Carrying a lower bound's operators from one molecule to another: 4 electrons in 4 orbitals of CoFH⁻

CoFH⁻, bent to 120°. Bond lengths in Å: Co–H 1.55. We keep 4 electrons in 4 localized RHF/def2-SVP orbitals, and freeze the other 34. Filled in the mean field: 1 = d(Co), 2 = σ(Co–H). Empty: 3 = σ*(Co–H), 4 = d′(Co).

Let a_p and b_p remove an up and a down electron from orbital p, and E_pq = a_p†a_q + b_p†b_q. Then H = Σ h_pq E_pq + ½ Σ (pq|rs) (E_pq E_rs − δ_qr E_ps) is defined by these rounded integrals, with h_pq = h_qp and (pq|rs) = (qp|rs) = (rs|pq). Any others are set to zero. That can drop small repulsion integrals. With that and the rounding, this H is only a model of the active space. Energies are in millihartree.
h11 = −1915, h22 = −1438, h33 = −1118, h44 = −1826, h12 = 35, h13 = 67, h14 = −21, h23 = −56, h24 = −82, h34 = −103
(11|11) = 934, (11|22) = 371, (11|33) = 478, (11|44) = 866, (22|22) = 507, (22|33) = 359, (22|44) = 360, (33|33) = 372, (33|44) = 469, (44|44) = 909
(12|12) = 7, (13|13) = 15, (14|14) = 27, (23|23) = 83, (24|24) = 7, (34|34) = 15
(11|12) = −16, (11|13) = −44, (11|14) = 7, (11|23) = 83, (11|24) = 38, (11|34) = 41, (22|12) = −6, (22|13) = −13, (22|14) = 8, (22|23) = −101, (22|24) = 3, (22|34) = 12, (33|12) = −7, (33|13) = −16, (33|14) = 6, (33|23) = −10, (33|24) = 13, (33|34) = 16, (44|12) = −20, (44|13) = −45, (44|14) = 7, (44|23) = 82, (44|24) = 34, (44|34) = 33
(12|13) = 7, (12|14) = −2, (12|23) = −3, (13|14) = −4, (13|23) = −4, (13|24) = −2, (13|34) = −3, (23|24) = 7, (23|34) = 2, (24|34) = 8

E₀ is the lowest energy of this finite-basis H for 4 electrons with total spin 0. ⟨H⟩ is linear in the moments γ_pq = ⟨E_pq⟩ and Γ(pq|rs) = ⟨E_pq E_rs⟩ − δ_qr γ_ps, the spin-free one- and two-electron reduced density matrices (RDMs). As H is real, we can take the state to be real, with γ_pq = γ_qp and Γ(pq|rs) = Γ(rs|pq) = Γ(qp|sr). Minimizing ⟨H⟩ over all values of the moments that meet a chosen set of necessary conditions is a semidefinite program, and gives a lower bound (the variational 2-RDM method, or bootstrap).

Our operators are the excitations E_pq, the triplet excitations M_pq = √6 b_p†a_q, the singlet pairs S_pq = b_q a_p + b_p a_q, the triplet pairs T_pq = √6 a_q a_p, the hole pairs S† and T†, and c_p = √2 a_p and c†. The square roots only clear fractions. Averaging a state over all directions of its spin leaves γ and Γ unchanged, so we always do so, for trial states too. Then γ and Γ determine the averages of our operators' products. Normal ordering gives
⟨E_pq†E_rs⟩ = δ_pr γ_qs + Γ(qp|rs)
⟨M_pq†M_rs⟩ = 3δ_pr γ_qs − Γ(qp|rs) − 2Γ(qs|rp)
⟨S_pq†S_rs⟩ = Γ(pr|qs) + Γ(ps|qr)
For holes, add 2δ_pq w_rs + 2δ_rs w_pq − δ_ps w_rq − δ_rq w_ps to each Γ(pq|rs), where w = δ − γ.

The N-representability conditions that we impose are:
- Sum rules, two for the number of electrons and one for the total spin: Σ γ_pp = 4, Σ_r Γ(pq|rr) = 3γ_pq and Σ_r Γ(pr|rq) = 0.
- Box bounds: 0 ≤ γ_pp ≤ 2, 0 ≤ Γ(pp|qq) ≤ 4, and any other γ is within ±1 and Γ within ±2.
- ⟨A†A⟩ ≥ 0 for each single operator A above.
- The square O†O has ⟨O†O⟩ ≥ 0 for every real combination O of the operators in a chosen basis, so that their moment matrix ⟨A†B⟩ is positive semidefinite. It has a block for each type of operator, and the constant 1 counts as type E. Complete blocks give the P (S, T), Q (S†, T†) and G (E, M) conditions.

This H is small enough to diagonalize, so we do that first. To make a trial state, we take the main kets of the exact lowest state, and optimize and round their amplitudes. This trial state, which we don't normalize, gives an upper bound. In its kets, pq creates the singlet pair a_p†b_q† + a_q†b_p†, and pp creates a_p†b_p†.
ψ = 500|11 22⟩ − 129|22 44⟩ − 46|11 33⟩ − 25|14 22⟩ − 16|22 34⟩ + 11|33 44⟩ − 9|22 33⟩ + 7|11 23⟩ + 4|11 24⟩ − 4|11 34⟩ + 4|13 24⟩ − 3|12 44⟩ + 3|14 33⟩
Its energy is U ≈ −3809.983, and its correlation energy, counted from its first ket, is 15.0. The orbitals hold 1.87, 1.98, 0.02 and 0.13 electrons. By the gap we mean U minus the lower bound, and by a gain or loss a rise or fall of the lower bound. We also solve with complete blocks beforehand, and use that bound and E₀ to judge our progress and decide when to stop.

We start with the operators that act only within orbitals {1, 4} or {2, 3}:
Complete blocks: c, c†
Block E: 1, E11, E14, E22, E23, E32, E33, E41, E44
Block M: M11, M14, M22, M23, M32, M33, M41, M44
Block S: all but S12, S13, S24 and S34
Block S†: all but S12†, S13†, S24† and S34†
Block T: T14, T23
Block T†: T14†, T23†
The bound is then −4726.

At each step we look for single operators or small groups that would rule out the current minimizer, and shortlist them, mainly by cheap estimates that use ψ. We try each candidate by solving again, and keep the one that raises the bound most per operator. Those that we show or work through are picked afterwards: the winner, and a sample that favours large gains and violations. Choices are made before rounding, and ties or very near ties are broken arbitrarily. Gains, losses and computed bounds follow from the rounded gaps, so a very small gain or loss shows as zero. Moments, matrix entries, weights and other diagnostics are each rounded from unrounded values, so they can disagree in the last digits, or show as zero when small. Numbers are computed in floating point unless they are called proved. Proved bounds are rounded outwards, and the windows between them come from the printed numbers, as do percentages. By the minimizer we mean the optimal moments, taken near their analytic centre if they aren't unique.

The dual solution is a certificate: it writes ⟨H⟩ as the bound plus nonnegative terms, such as weighted squares. A term's slack is its value in ψ, so the slacks add up to the gap and show where the bound, or ψ, falls short. In a tight certificate, an operator's square can therefore have a large weight only if the operator nearly annihilates ψ. A certificate's split into squares isn't unique, so squares that we quote in different places can come from different splits.

Step 1. The gap is 916. We try 35 candidates, and show 14.
Slack in each block or other part of the certificate, leaving out any that rounds to zero: box bounds 914, E 1, M 1.
Terms with most slack, taking at most one from each block: 48(2 − Γ(22|24)) has 96; 45(2 − Γ(13|44)) has 91; 45(2 − Γ(22|34)) has 88.
(a) The minimizer has Γ(12|22) = −2 (0.00 in ψ; coefficient −12 in ⟨H⟩, counting every term with this moment), γ22 = 1.98, Γ(11|22) = 3.75, Γ(12|21) = −1.88 and Γ(22|22) = 1.98. For O = M12 − M22,
⟨O†O⟩ = [3γ22 − 2Γ(11|22) − Γ(12|21)] + [3γ22 − 3Γ(22|22)] + 6Γ(12|22) = 0.32 + 0.00 − 12.00 = −11.68, against 0.4 in ψ.
Adding M12 would constrain Γ(11|24), Γ(13|22), Γ(12|44), Γ(12|22) and 8 more, whose box-bound terms have slack 43 + 37 + 33 + 29 + 79 = 221. It gains 94.
(b) The minimizer has Γ(13|33) = −2 (0.00 in ψ; coefficient −32 in ⟨H⟩), Γ(13|32) = 2 (0.00 in ψ; coefficient −8 in ⟨H⟩), γ33 = 0.02, Γ(13|31) = −0.02, Γ(23|32) = 0.00, Γ(23|33) = 0.00 and Γ(33|33) = 0.02. For O = E13 − 0.7 E23 + 0.7 E33,
⟨O†O⟩ = [γ33 + Γ(13|31)] + 0.49[γ33 + Γ(23|32)] + 0.49[γ33 + Γ(33|33)] − 1.4Γ(13|32) + 1.4Γ(13|33) − 0.98Γ(23|33) = 0.00 + 0.01 + 0.02 − 2.80 − 2.80 + 0.00 = −5.57, against 0.03 in ψ.
Adding E13 would constrain Γ(13|44), Γ(11|13), Γ(13|22), Γ(13|33) and 4 more, whose box-bound terms have slack 91 + 80 + 37 + 32 + 47 = 287. It gains 329.
(c) The minimizer has Γ(13|23) = 2 (0.00 in ψ; coefficient −8 in ⟨H⟩), γ11 = 1.90 and γ13 = 0. For O = E23 − E31 − E33,
⟨O†O⟩ = [γ33 + Γ(23|32)] + [γ11 + Γ(13|31)] + [γ33 + Γ(33|33)] − 2Γ(13|23) − 2Γ(23|33) + 2[γ13 + Γ(13|33)] = 0.02 + 1.88 + 0.04 − 4.00 + 0.00 − 4.00 = −6.06, against 1.9 in ψ.
Adding E31 would constrain Γ(13|44), Γ(11|13), Γ(13|22), Γ(13|33) and 4 more, whose box-bound terms have slack 91 + 80 + 37 + 32 + 47 = 287. It gains 274.
Gains from other candidates: E24 → 309; E34 → 213; M13 → 214; M21 → 133; M24 → 228; M42 → 151; S12 → 37; S24† → 137; T13 → 117; T34 → 56; T24† → 117.
We keep E13, which moves an electron from σ*(Co–H) to d(Co). Since E13 takes an electron from the nearly empty σ*(Co–H), it nearly annihilates ψ, and its square averages to only 0.0039 there. The new certificate has E13 in the square of E13 − 0.92 E44 − 0.86 E11 + 1.68 + …, with weight 35, and its cross terms with E13 supply −64 of the coefficient −90 of Γ(13|44) in ⟨H⟩.

In tables, O combines the new operators, and perhaps some already in the basis, so that its square has a negative average at the minimizer.

Steps 2 to 8, showing only what we keep:
step | gap | add | O | ⟨O†O⟩ | in ψ | gain
2 | 587 | E24 | E24 − E33 | −3.9 | 0.04 | 251
3 | 336 | E43 | E23 + E43 | −4.0 | 0.04 | 217
4 | 118.9 | E21 | E21 + E33 | −3.9 | 0.05 | 111.9
5 | 6.96 | E34 | E21 − 0.7 E34 + 0.6 E33 − 0.1 E32 | −0.076 | 0.088 | 1.86
6 | 5.10 | S34† | S22† + 0.2 S34† + 0.1 S33† | −0.083 | 0.063 | 1.43
7 | 3.67 | M13 | M13 − M14 + 0.3 M41 | −0.42 | 0.035 | 1.28
8 | 2.392 | M21 | M22 − 0.9 M21 − 0.5 M44 | −0.071 | 0.051 | 0.593

With 8 operators added, the gap is 1.799. We stop here, and accept this gap against the 0.614 that complete blocks would leave. We try removing each operator in turn, and drop 14 that add little. We keep these, with a gap of 1.820:
Block E: all but E12, E22, E31 and E42
Block M: all but M12, M22, M24, M31, M34, M42 and M43
Block S: S11, S22, S23, S33, S44
Block S†: all but S12†, S13†, S14† and S24†
Block T†: T14†, T23†

The sum-of-squares certificate for the conditions that we chose, rounded to rational numbers and verified in exact arithmetic, proves E₀ ≥ −3811.803. These are some of its main squares:
weight | operator | slack
164 | E11 + 0.99 E44 + 0.18 E24 − 2.01 + … | 0.25
90 | S22† + 0.1 S33† + 0.04 S34† + 0.03 S11† + … | 0.12
7.3 | S11† + 0.26 S44† + 0.05 S34† + 0.05 S33† | 0.03
6.6 | M14 + 0.72 M11 − 0.64 M13 + 0.6 M33 + … | 0.04
The sum E11 + E44 counts the electrons in d(Co) and d′(Co) together, and that number fluctuates much less than its parts: its variance is 0.0034 in ψ, against 0.24 for E11 alone.
To see why S22† and S33† go together, note that S22†|11 33⟩ = S33†|11 22⟩. These kets have amplitudes −46 and 500 in ψ, so they cancel in S22† + 0.092 S33†. Its square averages to 0.00050 in ψ, against 0.034 for S22† alone.
Note that S11†|22 44⟩ = S44†|11 22⟩. These kets have amplitudes −129 and 500 in ψ, so they cancel in S11† + 0.26 S44†. Its square averages to 0.0090 in ψ, against 0.26 for S11† alone.

With the trial state, we have proved −3811.803 ≤ E₀ ≤ −3809.983, a window of 1.820, or 12% of ψ's correlation energy. Our earlier diagonalization gave E₀ ≈ −3810.060, so the lower bound is off by 1.743 and the upper by 0.077.

The next molecule: MgC²⁺, with its nuclei 2.19 Å apart along z. We keep 4 electrons in 4 localized RHF/cc-pVTZ orbitals, and freeze the other 12. Filled in the mean field: 1 = sp(C), 2 = σ(Mg–C). Empty: 3 = σ*(Mg–C), 4 = p(C). We choose molecules whose active orbitals, when localized, have the same pattern of σ and π bonds, if any. We number each one's orbitals to match the last as well as we can, by their integrals and mean-field density, and carry each operator over by those numbers. H now has these integrals:
h11 = −2551, h22 = −2606, h33 = −1555, h44 = −2423, h12 = −206, h13 = −16, h23 = 316
(11|11) = 678, (11|22) = 432, (11|33) = 298, (11|44) = 571, (22|22) = 642, (22|33) = 386, (22|44) = 517, (33|33) = 303, (33|44) = 330, (44|44) = 620
(12|12) = 11, (13|13) = 14, (14|14) = 90, (23|23) = 76, (24|24) = 56, (34|34) = 13
(11|12) = 9, (11|13) = 40, (11|23) = −101, (22|12) = 18, (22|13) = −19, (22|23) = −118, (33|12) = 4, (33|13) = −15, (33|23) = −31, (44|12) = 33, (44|13) = 7, (44|23) = −120
(12|13) = −5, (12|23) = −14, (13|23) = −6, (14|24) = 43, (14|34) = −11, (24|34) = −20

As before, we first diagonalize H, solve with complete blocks, and make a trial state:
ψ = 100|11 22⟩ − 19|22 44⟩ − 7|11 33⟩ − 7|11 44⟩ − 2|12 33⟩ + 2|33 44⟩ − |22 33⟩
Its energy is U ≈ −7314.453, and its correlation energy, counted from its first ket, is 26. The orbitals hold 1.93, 1.98, 0.01 and 0.08 electrons.

With the same 35 operators, the bound is −7345.9 and the gap is 31.4. This is what removing some of them would lose, for the last H and for this one:
operator | loss before | loss now
E21 | 1.20 | 114.5
E23 | 1.61 | 10.5
E41 | 0.859 | 164.1
S22 | 0.737 | 4.1
S33 | 2.99 | 4.6
S33† | 2.86 | 4.2

Step 1. The gap is 31.4. We try 17 candidates.
Terms with most slack: the square of E24 + 0.84 E14 + 0.41 E41 + 0.24 E43 + … with weight 102 has 14.
As a check, we then solve for each operator not yet in block E, with these gains: E12 → 5.6; E22 → 0.0; E31 → 0.6; E42 → 14.9.
And for each not yet in block M: M12 → 3.8; M22 → 0.0; M24 → 7.3; M31 → 0.2; M34 → 0.0; M42 → 5.5; M43 → 0.1.
And for each not yet in block S: S12 → 7.6; S13 → 3.4; S14 → 0.0; S24 → 0.0; S34 → 0.0.
And for each not yet in block S†: S12† → 20.6; S13† → 2.7; S14† → 0.0; S24† → 0.0.
And for each not yet in block T†: T12† → 0.0; T13† → 0.0; T24† → 3.3; T34† → 0.0.
The best of these is also the best of our candidates. We keep S12†, which puts a singlet pair into sp(C) and σ(Mg–C). Since S12† puts an electron into the nearly full σ(Mg–C), it nearly annihilates ψ, and its square averages to only 0.0023 there. The new certificate has S12† in the square of S12† + 0.74 S11† − 0.38 S23† + 0.21 S44† + …, with weight 93, and its cross terms with S12† supply 78 of the coefficient 86 of Γ(14|24) in ⟨H⟩.

If a square averages to −v at the minimizer, forcing it up to zero should raise the bound by about kv²/2, where k is its stiffness. A new operator often gains more than that, since it allows other squares too. One extra solve gives the stiffness of every square: 1/k = gᵀ(∇²Φ)⁻¹g, where g is the gradient of that average with respect to the independent moments, and Φ = −μ Σ log det is the interior-point solver's barrier, summed over the blocks and scalar inequalities, at the central path's point with μ = gap/200. These estimates can be a poor guide, so we leave them out at steps where box bounds account for much of the gap.

Step 2. The gap is 10.79. We try 14 candidates, and show 9.
Terms with most slack: the square of M21 + 0.59 M11 − 0.54 M44 − 0.34 M33 + … with weight 55 has 3.9; the square of S22† + 0.65 S12† + 0.19 S44† − 0.15 S23† + … with weight 63 has 2.6; the square of E13 + 0.42 E11 + 0.37 E21 − 0.82 + … with weight 64 has 1.0.
(a) The minimizer has Γ(12|32) = 0.111 (0.00 in ψ; coefficient −28 in ⟨H⟩), γ22 = 1.94, γ33 = 0.03, Γ(11|22) = 3.72, Γ(12|21) = −1.86, Γ(22|33) = 0.00 and Γ(23|32) = 0.00. For O = M23 + 0.8 M12,
⟨O†O⟩ = [3γ33 − 2Γ(22|33) − Γ(23|32)] + 0.64[3γ22 − 2Γ(11|22) − Γ(12|21)] − 4.8Γ(12|32) = 0.09 + 0.15 − 0.53 = −0.29, against 0.17 in ψ.
Adding M12 would give the enlarged matrix the lowest eigenvalue −0.29, whose eigenvector's square has stiffness 45, which suggests a gain of 1.9. It gains 7.48.
(b) The minimizer has γ11 = 1.91, γ22 = 1.936, Γ(11|33) = 0.02, Γ(13|31) = −0.01 and Γ(22|22) = 1.93. For O = S13† − 0.9 S22†,
⟨O†O⟩ = [2 − γ11 − γ33 + Γ(11|33) + Γ(13|31)] + 0.81[4 − 4γ22 + 2Γ(22|22)] − 3.6Γ(12|32) = 0.07 + 0.09 − 0.40 = −0.24, against 0.10 in ψ.
Adding S13† would give eigenvalue −0.20 and stiffness 74, so we expect 1.5. It gains 2.16.
(c) The minimizer has Γ(23|23) = −0.20 (−0.14 in ψ; coefficient 76 in ⟨H⟩) and Γ(13|23) = 0.12 (0.04 in ψ; coefficient −12 in ⟨H⟩). For A = M23, B = M32 and C = M31,
⟨A†A⟩ = 3γ33 − 2Γ(22|33) − Γ(23|32) = 0.0785
⟨A†B⟩ = −3Γ(23|23) = 0.599, ⟨B†B⟩ = 3γ22 − 2Γ(22|33) − Γ(23|32) = 5.81
⟨A†C⟩ = −3Γ(13|23) = −0.363, ⟨B†C⟩ = 3γ12 − 2Γ(12|33) − Γ(13|32) = 0.04, ⟨C†C⟩ = 3γ11 − 2Γ(11|33) − Γ(13|31) = 5.70
So O = A − 0.1B + 0.06C has ⟨O†O⟩ = −0.0067, against 0.014 in ψ.
Adding M31 would give eigenvalue −0.015 and stiffness 650, so we expect 0.07. It gains 0.32.
Gains from other candidates: E12 → 2.14; E31 → 0.59; E42 → 2.63; S12 → 1.31; S13 → 1.55; S14† and S24† → 2.32.
We keep M12, which moves an electron from σ(Mg–C) to sp(C) and flips its spin. The new certificate has M12 in the square of M21 + 0.6 M11 + 0.43 M12 − 0.36 M44 + …, with weight 58, and its cross terms with M12 supply 37 of the coefficient 86 of Γ(14|42) in ⟨H⟩.

With 2 operators added, the gap is 3.31. We stop here, and accept this gap against the 1.409 that complete blocks would leave. We try removing each operator in turn, and drop 13 that add little. We keep these, with a gap of 3.37:
Block E: E14, E24, E34, E41, E43
Block M: M11, M12, M13, M21, M23, M32, M33, M44
Block S: S11, S22, S23, S33, S44
Block S†: all but S13†, S14†, S24† and S34†

The sum-of-squares certificate for the conditions that we chose, rounded to rational numbers and verified in exact arithmetic, proves E₀ ≥ −7317.83. These are some of its main squares:
weight | operator | slack
121 | S12† + 0.82 S11† − 0.2 S23† + 0.17 S44† + … | 0.36
98 | S23 + 0.73 S33 + 0.05 S22 + … | 0.33
81 | S22† + 0.39 S11† + 0.14 S44† + 0.11 S33† + … | 0.41
67 | M21 + 0.68 M11 + 0.39 M12 − 0.23 M44 + … | 1.08
Note that S11†|22 44⟩ = S44†|11 22⟩. These kets have amplitudes −19 and 100 in ψ, so they cancel in S11† + 0.19 S44†. Its square averages to 0.0007 in ψ, against 0.14 for S11† alone.

With the trial state, we have proved −7317.83 ≤ E₀ ≤ −7314.45, a window of 3.38, or 13% of ψ's correlation energy. Our earlier diagonalization gave E₀ ≈ −7314.71, so the lower bound is off by 3.12 and the upper by 0.26.

Here is a summary, with the gap that each H has if we give it the final basis, or complete blocks:
molecule | gap at first | added | dropped | kept | gap then | with the final basis | with complete blocks
1 | 916 | 8 | 14 | 35 | 1.820 | 618 | 0.614
2 | 31.4 | 2 | 13 | 24 | 3.37 | 3.37 | 1.409